A screened interlayer exciton in a magnetic field

For layers 0.25 apart with screening length r₀ = 1, the attraction is modelled as v = ∫₀^∞ e^(−t) dt/√(r² + 0.0625 + t²). In excitonic units the relative motion in the continuum plane has H = −½∇² + V, with V = −v + 0.00125r² for equal masses and zero pseudomomentum in a field B = 0.1. Enclose E, the second level with angular momentum m = 0.

Bounds are rounded outwards (lower ones down, upper ones up), and coefficients so as to lower each tangent and raise the parabola. Gaps and percentages come from the printed numbers.

Near 0, v ≈ 1.712, and far out v ≈ 1/r − (33/32)/r³. Since V ≥ −1/r, the Coulomb level with one node, n = 3/2, gives E ≥ −1²/(2·1.5²) = −2/9. V is convex in 1/r, so it lies above its tangent at r = 2.7, −0.0158 − 0.8488/r. Hence E ≥ −0.0158 − 0.8488²/(2·1.5²) ≥ −0.176. V is concave in r², so it lies below the parabola −0.2405 + 0.003414r² that touches at r = 6. Its frequency is ω = √0.006828, so E ≤ −0.2405 + 3ω ≤ 0.0074.

Some values, each from the unrounded v:
r | r·v | V | tangent | parabola
0.1 | 0.165 | −1.65 | −8.50 | −0.240
0.5 | 0.554 | −1.11 | −1.71 | −0.240
1 | 0.738 | −0.737 | −0.865 | −0.237
2 | 0.875 | −0.433 | −0.440 | −0.227
4 | 0.953 | −0.218 | −0.228 | −0.186
5 | 0.967 | −0.162 | −0.186 | −0.155
7 | 0.982 | −0.0790 | −0.137 | −0.0732
10 | 0.990 | 0.0260 | −0.101 | 0.101
20 | 0.997 | 0.450 | −0.0582 | 1.13

Temple's E ≥ ⟨H⟩ − variance/(ρ − ⟨H⟩) needs a floor ρ under all but two levels of m = 0. The tangent at r = 5, with n = 5/2, gives 0.0828 − 1.226²/(2·2.5²) ≥ −0.0375. Counting nodes in a staircase below V gives ρ = 0.06.

Lehmann's and Ritz's bounds from (1 + αr)exp(−αr), with a geometric sequence of α chosen afresh in each row. The moments (uncertified) are Ritz's, and the variance is that of the mixture with the highest Temple bound. Gaps are relative to the last ⟨v⟩.
functions | first α | ratio | ⟨r⟩ | ⟨v⟩ | variance | lower | upper | gap/⟨v⟩ | seconds, given the α
2 | 0.54 | 1.5 | 5.06 | 0.257 | 3.9e-4 | −0.0887 | −0.0859 | 0.011 | 0.1
3 | 0.46 | 1.2 | 4.88 | 0.261 | 1.5e-4 | −0.08831 | −0.08735 | 0.0037 | 0.04
4 | 0.7 | 1.2 | 4.90 | 0.261 | 7.2e-5 | −0.08779 | −0.08731 | 0.0018 | 0.04
6 | 0.5 | 1.3 | 4.86 | 0.261 | 1.6e-5 | −0.087590 | −0.087491 | 3.8e-4 | 0.06
9 | 0.4 | 1.3 | 4.86 | 0.261 | 2.3e-6 | −0.087512 | −0.087498 | 5.4e-5 | 0.07
13 | 0.5 | 1.2 | 4.86 | 0.261 | 7.5e-8 | −0.08750066 | −0.08750032 | 1.3e-6 | 0.1
18 | 0.4 | 1.2 | 4.86 | 0.261 | 5.0e-9 | −0.087500398 | −0.087500366 | 1.2e-7 | 0.2

So −0.087500398 ≤ E ≤ −0.087500366. Half of the variance comes from r < 9.5 with two functions, and from r < 15 with 18. Relative to ⟨v⟩, the earlier lower bounds fall short of the best upper one by 52% (Coulomb) and 34% (tangent).

Some low levels:
m, level | tangent | parabola | lower | upper
0, 1 | −0.671 | −0.325 | −0.49434 | −0.49433
1, 1 | −0.176 | −0.0933 | −0.15135 | −0.15134
0, 2 | −0.176 | 0.0074 | −0.08751 | −0.08750
2, 1 | −0.0375 | 0.0074 | −0.01803 | −0.01801
1, 2 | −0.0375 | 0.0813 | 0.01888 | 0.01889
0, 3 | −0.0375 | 0.1459 | 0.06487 | 0.06489
So 2p lies at least 0.0638 below 2s.